Envelope bounds from Coulomb and oscillator tangents

(a) A particle in two dimensions has H = −∇² + V with V = −4/(r + 1) (ħ²/2m = 1). E(n, ℓ) is the level with n radial nodes and angular momentum ℓ. Enclose E(0, 0), E(0, 1) and E(0, 4).
(b) As in (a), with V = −4/(r + 2).
(c) As in (a), with V = −4/(r + 4).

Bounds are rounded outwards (lower ones down, upper ones up). Percentage gaps come from the rounded numbers as printed.

(a) Here V′ = 4/(r + 1)², and
  (r²V′)′ = 8r/(r + 1)³ ≥ 0
  (V′/r)′ = −4(3r + 1)/(r²(r + 1)³) ≤ 0
So V is convex in −1/r and concave in r². It lies above each tangent A − Z/r, with levels A − Z²/(2n + 2ℓ + 1)², and below each tangent B + ω²r², with levels B + ω(4n + 2ℓ + 2).

E(0, 0). The best Coulomb contact solves r³V′ = 1/2, near r = 0.717. At r = 2/3, Z = r²V′ = 16/25 and A = V + rV′ = −36/25, so E ≥ −36/25 − (16/25)² = −1156/625 > −1.850. For the oscillator r³V′ = 2 near 1.44. At r = 3/2, ω² = V′/(2r) = 16/75 and B = V − rV′/2 = −52/25, so E ≤ −52/25 + 2√(16/75) = 8√3/15 − 52/25 < −1.156.

E(0, 1). The best Coulomb contact solves r³V′ = 9/2, near r = 2.31. At r = 5/2, Z = r²V′ = 100/49 and A = V + rV′ = −16/49, so E ≥ −16/49 − (100/147)² > −0.790. For the oscillator r³V′ = 8 near 3.37. At r = 3, ω² = V′/(2r) = 1/24 and B = V − rV′/2 = −11/8, so E ≤ −11/8 + 4√(1/24) = √6/3 − 11/8 < −0.558.

E(0, 4). The best Coulomb contact solves r³V′ = 81/2, near r = 11.9. At r = 12, Z = r²V′ = 576/169 and A = V + rV′ = −4/169, so E ≥ −4/169 − (64/169)² = −4772/28561 > −0.168. For the oscillator r³V′ = 50 near 14.3. At r = 14, ω² = V′/(2r) = 1/1575 and B = V − rV′/2 = −88/225, so E ≤ −88/225 + 10√(1/1575) = 2√7/21 − 88/225 < −0.139.

The bounds, and their gap as a share of the state's kinetic energy, are
level | lower | upper | numerical (uncertified) | kinetic energy (uncertified) | gap
E(0, 0) | −1.850 | −1.156 | −1.4621 | 0.450 | 154%
E(0, 1) | −0.790 | −0.558 | −0.7131 | 0.378 | 61%
E(0, 4) | −0.168 | −0.139 | −0.1646 | 0.139 | 21%

(b) Here V′ = 4/(r + 2)², and
  (r²V′)′ = 16r/(r + 2)³ ≥ 0
  (V′/r)′ = −4(3r + 2)/(r²(r + 2)³) ≤ 0
So V is convex in −1/r and concave in r².

E(0, 0). The best Coulomb contact solves r³V′ = 1/2, near r = 1.05. At r = 1, Z = r²V′ = 4/9 and A = V + rV′ = −8/9, so E ≥ −8/9 − (4/9)² = −88/81 > −1.087. For the oscillator r³V′ = 2 near 2.00. At r = 2, ω² = V′/(2r) = 1/16 and B = V − rV′/2 = −5/4, so E ≤ −5/4 + 2√(1/16) = −3/4 = −0.75.

E(0, 1). The best Coulomb contact solves r³V′ = 9/2, near r = 3.07. At r = 3, Z = r²V′ = 36/25 and A = V + rV′ = −8/25, so E ≥ −8/25 − (12/25)² = −344/625 > −0.551. For the oscillator r³V′ = 8 near 4.30. At r = 4, ω² = V′/(2r) = 1/72 and B = V − rV′/2 = −8/9, so E ≤ −8/9 + 4√(1/72) = √2/3 − 8/9 < −0.417.

E(0, 4). The best Coulomb contact solves r³V′ = 81/2, near r = 13.4. At r = 13, Z = r²V′ = 676/225 and A = V + rV′ = −8/225, so E ≥ −8/225 − (676/2025)² > −0.147. For the oscillator r³V′ = 50 near 15.9. At r = 16, ω² = V′/(2r) = 1/2592 and B = V − rV′/2 = −26/81, so E ≤ −26/81 + 10√(1/2592) = 5√2/36 − 26/81 < −0.124.

The bounds, and their gap as a share of the state's kinetic energy, are
level | lower | upper | numerical (uncertified) | kinetic energy (uncertified) | gap
E(0, 0) | −1.087 | −0.750 | −0.8876 | 0.225 | 150%
E(0, 1) | −0.551 | −0.417 | −0.4987 | 0.219 | 61%
E(0, 4) | −0.147 | −0.124 | −0.1438 | 0.109 | 21%

(c) Here V′ = 4/(r + 4)², and
  (r²V′)′ = 32r/(r + 4)³ ≥ 0
  (V′/r)′ = −4(3r + 4)/(r²(r + 4)³) ≤ 0
So V is convex in −1/r and concave in r².

E(0, 0). The best Coulomb contact solves r³V′ = 1/2, near r = 1.57. At r = 3/2, Z = r²V′ = 36/121 and A = V + rV′ = −64/121, so E ≥ −64/121 − (36/121)² = −9040/14641 > −0.6175. For the oscillator r³V′ = 2 near 2.87. At r = 3, ω² = V′/(2r) = 2/147 and B = V − rV′/2 = −34/49, so E ≤ −34/49 + 2√(2/147) = 2√6/21 − 34/49 < −0.4605.

E(0, 1). The best Coulomb contact solves r³V′ = 9/2, near r = 4.24. At r = 4, Z = r²V′ = 1 and A = V + rV′ = −1/4, so E ≥ −1/4 − (1/3)² = −13/36 > −0.3612. For the oscillator r³V′ = 8 near 5.75. At r = 6, ω² = V′/(2r) = 1/300 and B = V − rV′/2 = −13/25, so E ≤ −13/25 + 4√(1/300) = 2√3/15 − 13/25 < −0.2890.

E(0, 4). The best Coulomb contact solves r³V′ = 81/2, near r = 15.9. At r = 16, Z = r²V′ = 64/25 and A = V + rV′ = −1/25, so E ≥ −1/25 − (64/225)² = −6121/50625 > −0.1210. For the oscillator r³V′ = 50 near 18.5. At r = 19, ω² = V′/(2r) = 2/10051 and B = V − rV′/2 = −130/529, so E ≤ −130/529 + 10√(2/10051) < −0.1046.

The bounds, and their gap as a share of the state's kinetic energy, are
level | lower | upper | numerical (uncertified) | kinetic energy (uncertified) | gap
E(0, 0) | −0.6175 | −0.4605 | −0.52016 | 0.107 | 147%
E(0, 1) | −0.3612 | −0.2890 | −0.32841 | 0.118 | 61%
E(0, 4) | −0.1210 | −0.1046 | −0.11756 | 0.0773 | 21%